The magnetization curve of the spin-(½, ½, 1) Heisenberg distorted diamond chain

Each cell n ∈ ℤ has spins aₙ, bₙ and cₙ of lengths ½, ½ and 1 (ħ = 1), and

H = H₀ − h Sᶻ_total, with H₀ = Σₙ [aₙ·bₙ + cₙ·aₙ₊₁ + 0.25 bₙ·cₙ + 0.5 (aₙ·cₙ + bₙ·aₙ₊₁)].

Bound M, the ground state's Sᶻ per cell, for h ≥ 0.

Bounds on energies, M and h are rounded outwards (lower ones down, upper ones up). Widths come from the printed bounds.

Let e(h) be the ground-state energy per cell. At h = 1.75, the translates of

K = a₂·b₂ + 0.4 c₁·a₂ + 0.6 c₂·a₃ + 0.25 b₂·c₂ + 0.5 a₂·c₂ + 0.5 b₂·a₃ − 0.8 aᶻ₂ − 0.95 aᶻ₃ − 1.75 bᶻ₂ − 0.2 cᶻ₁ − 1.55 cᶻ₂

add up to H. The lowest sectors of K begin at −2.384 for total Sᶻ = −½ (18 states), −2.883 for ½ (18), −3.182 for 3/2 (12) and −3.162 for 5/2 (5). So e(1.75) ≥ −3.182.

Below, L ≤ e comes in the same way from clusters of up to ten spins, with optimized weights. These are separate certificates, which are not printed, and L(1.75) = −3.15853 improves on the bound from K. A matrix-product state with ⟨H₀⟩ ≤ ε and magnetization m (both rounded safely) gives e ≤ U = ε − hm, rounded up. Reversing all spins shows that M ≥ 0 for h > 0. A ground state at h is a trial state at h′, so (h′ − h)M ≤ U(h) − L(h′), and the best h′ on each side gives the last column. A cluster certificate proves M = 2 for h > 3.001.

h | ε | m | U | L | proved M
0 | −1.4078 | 1 | −1.4078 | −1.4144 | within ±1.01
0.25 | −1.4078 | 1 | −1.6578 | −1.6598 | 0.973 to 1.001
0.5 | −1.4078 | 1 | −1.9078 | −1.9089 | 0.9920 to 1.0006
0.75 | −1.40781 | 1 | −2.15781 | −2.15856 | 0.9960 to 1.0008
1 | −1.40781 | 1 | −2.40781 | −2.40839 | 0.9978 to 1.0010
1.25 | −1.40781 | 1 | −2.65781 | −2.65832 | 0.9985 to 1.0015
1.5 | −1.40781 | 1 | −2.90781 | −2.90835 | 0.9990 to 1.0026
1.75 | −1.40781 | 1 | −3.15781 | −3.15853 | 0.9992 to 1.0052
2 | −1.4078 | 1 | −3.4078 | −3.4091 | 0.999 to 1.018
2.25 | −1.4078 | 1 | −3.6578 | −3.6621 | 0.99 to 1.26
2.5 | −0.5921 | 1.3473 | −3.9603 | −3.971 | 1.19 to 1.50
2.75 | −0.0364 | 1.5588 | −4.3231 | −4.3333 | 1.40 to 1.71
3 | 1.25001 | 2 | −4.74999 | −4.75001 | 1.66 to 2
3.25 | 1.25 | 2 | −5.25 | −5.25 | 2

The trial energy −1.40781 − h exceeds L(0.25) by at most 0.00199 and L(2) by at most 0.00129, so 1 − 0.00199/(h − 0.25) ≤ M ≤ 1 + 0.00129/(2 − h) in between. For 0.5625 ≤ h ≤ 1.6875, this keeps M within 0.993 to 1.005, where 1 is 1/2 of saturation. The trial state at h = 0.75 has, averaged over n, ⟨aᶻₙ⟩ = −0.335, ⟨bᶻₙ⟩ = 0.444, ⟨cᶻₙ⟩ = 0.891, ⟨aₙ·bₙ⟩ = −0.394, ⟨cₙ·aₙ₊₁⟩ = −0.772, ⟨bₙ·cₙ⟩ = 0.467, ⟨aₙ·cₙ⟩ = −0.483 and ⟨bₙ·aₙ₊₁⟩ = −0.235.

At h = 1.25, the rows 0.5 and 1.75 give (−1.9089 + 2.65781)/0.75 ≤ M ≤ (−2.65781 + 3.15853)/0.5. That interval depends on the cluster (a run of sites in the order a₁, b₁, c₁, a₂, …) as follows. The row c₁…a₃ beats the −3.182 of K on the same cluster, because K has simple weights in place of the optimal ones.

best of up to three clusters of each length, by the sum of both L | L(0.5) | L(1.75) | M(1.25) | width, as a part of saturation | time
a₁…a₂ | −2.214 | −3.238 | 0.59 to 1.17 | 29% | 0.05 s
c₁…a₃ | −1.983 | −3.18 | 0.89 to 1.05 | 8.0% | 0.09 s
b₁…a₃ | −1.925 | −3.175 | 0.977 to 1.035 | 2.9% | 0.2 s
a₁…a₃ | −1.9135 | −3.1608 | 0.992 to 1.006 | 0.70% | 0.3 s
c₁…a₄ | −1.9129 | −3.16 | 0.993 to 1.005 | 0.60% | 0.9 s
b₁…a₄ | −1.91 | −3.16 | 0.9970 to 1.0044 | 0.37% | 2 s
first table (up to 10 spins) | −1.9089 | −3.15853 | 0.9985 to 1.0015 | 0.15% | 3 s

The rounded table can't prove an exactly flat plateau, but it limits how wide one can be. A state of magnetization M has ⟨H₀⟩ ≥ L + hM for every row of the first table. To be a ground state it must lie at or below every trial energy, which is possible only between the fields listed here for chosen values of M.

M | ⟨H₀⟩ ≥ | lowest h | highest h
0 | −1.4144 | 0 | (−1.40781 + 1.4144)/1 ≤ 0.01
1 | −1.40832 | 0 | (−0.5921 + 1.40832)/(1.3473 − 1) ≤ 2.36